Ten quantum particles joined as a tree with three leaves: bounds from springs

Ten distinguishable particles of mass 1 move in the three-dimensional continuum at zero total momentum. They are bonded along 1–2, 1–3, 2–7, 3–4, 4–5, 4–6, 7–8, 8–9, 9–10, and H = Σpᵢ²/2mᵢ + Σ_bonds v(r), with ħ = 1. Bound the ground-state energy E for v = −1/r and v = r⁴.

Bounds are rounded outwards (lower ones down, upper ones up), and the constants in their formulas in the safe direction. Percentages come from the printed numbers.

If the kinetic energy is at least Σap², with each p conjugate to its bond, then E is at least the sum of the lowest levels e(a) of ap² + v. The naive split divides each particle's 1/2m equally among its bonds. Any springs kr²/2 on the bonds give a split that wastes nothing: if their ground state has ⟨r²⟩ = (3/2)D on a bond, then a = kD²/2 and p = Σₗ⟨rₗ·r⟩pₗ/⟨r²⟩ (optimized Hall–Post). In the tables D, a and e are rounded down in turn, and sums count each bond of a row. For k = 1 the normal modes' z = ω² solve (z − 1)²(z⁷ − 16z⁶ + 102z⁵ − 328z⁴ + 552z³ − 450z² + 138z − 10) = 0, and are 0.103, 0.437, 1, 1, 1.73, 2.51, 3.23, 3.77, 4.24, so Σω = ΣD ≈ 11.7.
bonds | naive a | D | a
1–2 | 1/4 + 1/4 = 1/2 | 1.27770 | 0.81625
1–3 | 1/4 + 1/4 = 1/2 | 1.27592 | 0.81398
2–7 | 1/4 + 1/4 = 1/2 | 1.27908 | 0.81802
3–4 | 1/4 + 1/6 = 5/12 | 1.24957 | 0.78071
4–5, 4–6 | 1/6 + 1/2 = 2/3 | 1.32830 | 0.88219
7–8 | 1/4 + 1/4 = 1/2 | 1.28259 | 0.82251
8–9 | 1/4 + 1/4 = 1/2 | 1.29364 | 0.83675
9–10 | 1/4 + 1/2 = 3/4 | 1.35816 | 0.92229

For v = −1/r, scaling gives e(a) = −0.25/a. The best springs obey k ∝ 1/D^(3/2), solved by iteration (0.1 s) and rounded.
bond | naive e | e at k = 1 | tuned k | D | a | e
1–2 | −0.5000 | −0.3063 | 0.94 | 1.3180 | 0.8164 | −0.3063
1–3 | −0.5000 | −0.3072 | 0.95 | 1.3084 | 0.8131 | −0.3075
2–7 | −0.5000 | −0.3057 | 0.93 | 1.3271 | 0.8189 | −0.3053
3–4 | −0.6000 | −0.3203 | 1 | 1.2636 | 0.7983 | −0.3132
4–5 (×2) | −0.3750 | −0.2834 | 0.76 | 1.5158 | 0.8731 | −0.2864
7–8 | −0.5000 | −0.3040 | 0.91 | 1.3467 | 0.8251 | −0.3030
8–9 | −0.5000 | −0.2988 | 0.85 | 1.4073 | 0.8417 | −0.2971
9–10 | −0.3334 | −0.2711 | 0.67 | 1.6490 | 0.9109 | −0.2745
Summing over bonds gives E ≥ −4.1834 (naive), −2.6802 (k = 1) and −2.6797 (tuned k). Parabolas α + 0.0216 kr²/2 that touch v lie above it, so envelope theory gives Σα + (3/2)Σω ≤ −3.5738 + 16.2161 × √0.0216, and E ≤ −1.1905. A Gaussian with variances sD has ⟨H⟩ ≤ 4.0541/s − 6.0724/√s, so E ≤ −2.2738 at s = 1.78. Write it as exp(−ρ²/4s). Any function of this hyperradius ρ sees at most −0.60061∇² − 30.667/ρ in 27 dimensions, the operator that reproduces those terms, so E ≤ −2.3163. On a tree, a product of two-body ground states has no cross terms, so E ≤ 9 e(1) ≤ −2.2500.
Thus −2.6797 ≤ E ≤ −2.3163. Relative to the best upper bound, the three splits fall short by 81%, 16% and 16%, and the envelope misses by 49%. Tuning the springs closes under 1% of the gap left at k = 1.

For v = r⁴, scaling gives e(a) ≥ 3.79967 a^(2/3). The best springs obey k ∝ D, solved by iteration (0.09 s) and rounded.
bond | naive e | e at k = 1 | tuned k | D | a | e
1–2 | 2.393 | 3.3186 | 0.96 | 1.30411 | 0.81633 | 3.3188
1–3 | 2.393 | 3.3124 | 0.96 | 1.30295 | 0.81488 | 3.3149
2–7 | 2.393 | 3.3234 | 0.96 | 1.30541 | 0.81796 | 3.3232
3–4 | 2.119 | 3.2216 | 0.94 | 1.28552 | 0.77670 | 3.2105
4–5 (×2) | 2.899 | 3.4950 | 0.99 | 1.33617 | 0.88374 | 3.4991
7–8 | 2.393 | 3.3355 | 0.96 | 1.30857 | 0.82193 | 3.3340
8–9 | 2.393 | 3.3739 | 0.97 | 1.31301 | 0.83613 | 3.3723
9–10 | 3.136 | 3.6001 | 1 | 1.35917 | 0.92367 | 3.6037
Summing over bonds gives E ≥ 23.018 (naive), 30.4755 (k = 1) and 30.4756 (tuned k). Parabolas α + 4.05 kr²/2 that touch v lie below it, so envelope theory gives Σα + (3/2)Σω ≥ −8.685 + 17.248 × √4.05, and E ≥ 26.025. A Gaussian with variances sD has ⟨H⟩ ≤ 4.3122/s + 234.15 s², so E ≤ 30.861 at s = 0.21. Functions of its hyperradius see at most −0.63885∇² + 0.29905 ρ⁴ in 27 dimensions, so E ≤ 30.791. On a tree, a product of two-body ground states has no cross terms, so E ≤ 9 e(1) ≤ 34.198, as e(1) ≤ 3.79968.
Thus 30.4756 ≤ E ≤ 30.791. Relative to the best upper bound, the three splits fall short by 25%, 1.0% and 1.0%, and the envelope misses by 15%. Tuning the springs closes under 1% of the gap left at k = 1.